Local energies for the quantum dimer model on a graph of twelve sites and 21 bonds

The bonds ⟨ij⟩ are 1–2, 2–3, 2–4, 2–5, 3–5, 3–6, 4–5, 4–7, 4–8, 5–6, 5–8, 5–9, 6–9, 6–10, 7–8, 7–11, 8–9, 8–11, 9–10, 9–12, 10–12. The states are the coverings of all sites by disjoint bonds. Each way of re-pairing two dimers has amplitude −t, and adds v to the energy of the covering that allows it. Enclose the lowest eigenvalue E₀ for
  (a) t = 1; v = 5
  (b) t = 2; v = −1
  (c) t = 3; v = 1

Bounds are rounded outwards (lower ones down, upper ones up). Percentages come from the rounded numbers as printed.

(a) No off-diagonal element is positive, so by Perron–Frobenius some ground state is nonnegative and has every symmetry. The amplitudes are ψ₁ on [1–2 3–5 4–7 6–9 8–11 10–12], ψ₂ on [1–2 3–5 4–7 6–10 8–11 9–12], ψ₃ on [1–2 3–5 4–8 6–9 7–11 10–12], ψ₄ on [1–2 3–5 4–8 6–10 7–11 9–12], ψ₅ on [1–2 3–6 4–5 7–11 8–9 10–12], ψ₆ on [1–2 3–6 4–7 5–9 8–11 10–12], ψ₇ on [1–2 3–6 4–8 5–9 7–11 10–12]. On the amplitudes, H acts as
  (Hψ)₁ = 15ψ₁ − ψ₂ − ψ₃ − ψ₆
  (Hψ)₂ = −ψ₁ + 10ψ₂ − ψ₄
  (Hψ)₃ = −ψ₁ + 15ψ₃ − ψ₄ − ψ₇
  (Hψ)₄ = −ψ₂ − ψ₃ + 10ψ₄
  (Hψ)₅ = 5ψ₅ − ψ₇
  (Hψ)₆ = −ψ₁ + 10ψ₆ − ψ₇
  (Hψ)₇ = −ψ₃ − ψ₅ − ψ₆ + 15ψ₇
The row sums are 12, 8, 12, 8, 4, 8, 12, so E₀ ≥ 4 (Gershgorin).

For any positive ψ, the lowest level is a weighted average of the entry-by-entry ratios Hψ/ψ, as the overlap of ψ with that nonnegative ground state shows. So the least ratio is a lower bound (Barta), while ⟨H⟩ is an upper bound. ψ = (1, 1, 1, 1, 6, 1, 1) gives Hψ = (12, 8, 12, 8, 29, 8, 7), with ratios of about 12, 8, 12, 8, 4.83, 8, 7. The least gives E₀ ≥ 29/6 ≥ 4.8333, and ⟨H⟩ = (12 + 8 + 12 + 8 + 174 + 8 + 7)/(1 + 1 + 1 + 1 + 36 + 1 + 1) = 229/42 ≤ 5.4524.

ψ = (1, 1, 1, 1, 18, 1, 2) gives Hψ = (12, 8, 11, 8, 88, 7, 10), with ratios of about 12, 8, 11, 8, 4.89, 7, 5. The least gives E₀ ≥ 44/9 ≥ 4.8888, and ⟨H⟩ = (12 + 8 + 11 + 8 + 1584 + 7 + 20)/(1 + 1 + 1 + 1 + 324 + 1 + 4) = 550/111 ≤ 4.9550.

ψ = (1, 1, 1, 1, 77, 2, 8) gives Hψ = (11, 8, 5, 8, 377, 11, 40), with ratios of about 11, 8, 5, 8, 4.90, 5.5, 5. The least gives E₀ ≥ 377/77 ≥ 4.8961, and ⟨H⟩ = (11 + 8 + 5 + 8 + 29029 + 22 + 320)/(1 + 1 + 1 + 1 + 5929 + 4 + 64) ≤ 4.8997.

Hence 4.8961 ≤ E₀ ≤ 4.8997, a gap of 3.6% of the trial energy's depth below the best unsymmetrized configuration (at 5). Numerically (uncertified) E₀ ≈ 4.89791, so the lower bound has 50% of the slack.

(b) Now
  (Hψ)₁ = −3ψ₁ − 2ψ₂ − 2ψ₃ − 2ψ₆
  (Hψ)₂ = −2ψ₁ − 2ψ₂ − 2ψ₄
  (Hψ)₃ = −2ψ₁ − 3ψ₃ − 2ψ₄ − 2ψ₇
  (Hψ)₄ = −2ψ₂ − 2ψ₃ − 2ψ₄
  (Hψ)₅ = −ψ₅ − 2ψ₇
  (Hψ)₆ = −2ψ₁ − 2ψ₆ − 2ψ₇
  (Hψ)₇ = −2ψ₃ − 2ψ₅ − 2ψ₆ − 3ψ₇
The row sums are −9, −6, −9, −6, −3, −6, −9, so E₀ ≥ −9.

ψ = (2, 1, 2, 1, 1, 2, 2) gives Hψ = (−16, −8, −16, −8, −5, −12, −16), with ratios −8, −8, −8, −8, −5, −6, −8. The least gives E₀ ≥ −8, and ⟨H⟩ = (−32 − 8 − 32 − 8 − 5 − 24 − 32)/(4 + 1 + 4 + 1 + 1 + 4 + 4) = −141/19 ≤ −7.4210.

ψ = (15, 9, 16, 9, 4, 10, 13) gives Hψ = (−115, −66, −122, −68, −30, −76, −99), with ratios of about −7.67, −7.33, −7.625, −7.56, −7.5, −7.6, −7.62. The least gives E₀ ≥ −23/3 ≥ −7.6667, and ⟨H⟩ = (−1725 − 594 − 1952 − 612 − 120 − 760 − 1287)/(225 + 81 + 256 + 81 + 16 + 100 + 169) = −3525/464 ≤ −7.5969.

ψ = (60, 34, 64, 35, 16, 40, 52) gives Hψ = (−456, −258, −486, −266, −120, −304, −396), with ratios of about −7.6, −7.59, −7.59, −7.6, −7.5, −7.6, −7.62. The least gives E₀ ≥ −99/13 ≥ −7.6154, and ⟨H⟩ = (−27360 − 8772 − 31104 − 9310 − 1920 − 12160 − 20592)/(3600 + 1156 + 4096 + 1225 + 256 + 1600 + 2704) ≤ −7.5984.

Hence −7.6154 ≤ E₀ ≤ −7.5984, a gap of 0.37% of the trial energy's depth below the best unsymmetrized configuration (at −3). Numerically E₀ ≈ −7.59845, so the lower bound has over 99% of the slack.

(c) Now
  (Hψ)₁ = 3ψ₁ − 3ψ₂ − 3ψ₃ − 3ψ₆
  (Hψ)₂ = −3ψ₁ + 2ψ₂ − 3ψ₄
  (Hψ)₃ = −3ψ₁ + 3ψ₃ − 3ψ₄ − 3ψ₇
  (Hψ)₄ = −3ψ₂ − 3ψ₃ + 2ψ₄
  (Hψ)₅ = ψ₅ − 3ψ₇
  (Hψ)₆ = −3ψ₁ + 2ψ₆ − 3ψ₇
  (Hψ)₇ = −3ψ₃ − 3ψ₅ − 3ψ₆ + 3ψ₇
The row sums are −6, −4, −6, −4, −2, −4, −6, so E₀ ≥ −6.

ψ = (4, 3, 4, 3, 2, 4, 4) gives Hψ = (−21, −15, −21, −15, −10, −16, −18), with ratios −5.25, −5, −5.25, −5, −5, −4, −4.5. The least gives E₀ ≥ −21/4 = −5.25, and ⟨H⟩ = (−84 − 45 − 84 − 45 − 20 − 64 − 72)/(16 + 9 + 16 + 9 + 4 + 16 + 16) = −207/43 ≤ −4.8139.

ψ = (17, 13, 17, 13, 8, 14, 15) gives Hψ = (−81, −64, −84, −64, −37, −68, −72), with ratios of about −4.76, −4.92, −4.94, −4.92, −4.625, −4.86, −4.8. The least gives E₀ ≥ −84/17 ≥ −4.9412, and ⟨H⟩ = (−1377 − 832 − 1428 − 832 − 296 − 952 − 1080)/(289 + 169 + 289 + 169 + 64 + 196 + 225) = −6797/1401 ≤ −4.8515.

ψ = (76, 60, 77, 60, 34, 62, 66) gives Hψ = (−369, −288, −375, −291, −164, −302, −321), with ratios of about −4.86, −4.8, −4.87, −4.85, −4.82, −4.87, −4.86. The least gives E₀ ≥ −151/31 ≥ −4.8710, and ⟨H⟩ = (−28044 − 17280 − 28875 − 17460 − 5576 − 18724 − 21186)/(5776 + 3600 + 5929 + 3600 + 1156 + 3844 + 4356) ≤ −4.8528.

Hence −4.8710 ≤ E₀ ≤ −4.8528, a gap of 0.31% of the trial energy's depth below the best unsymmetrized configuration (at 1). Numerically E₀ ≈ −4.8529, so the lower bound has over 99% of the slack.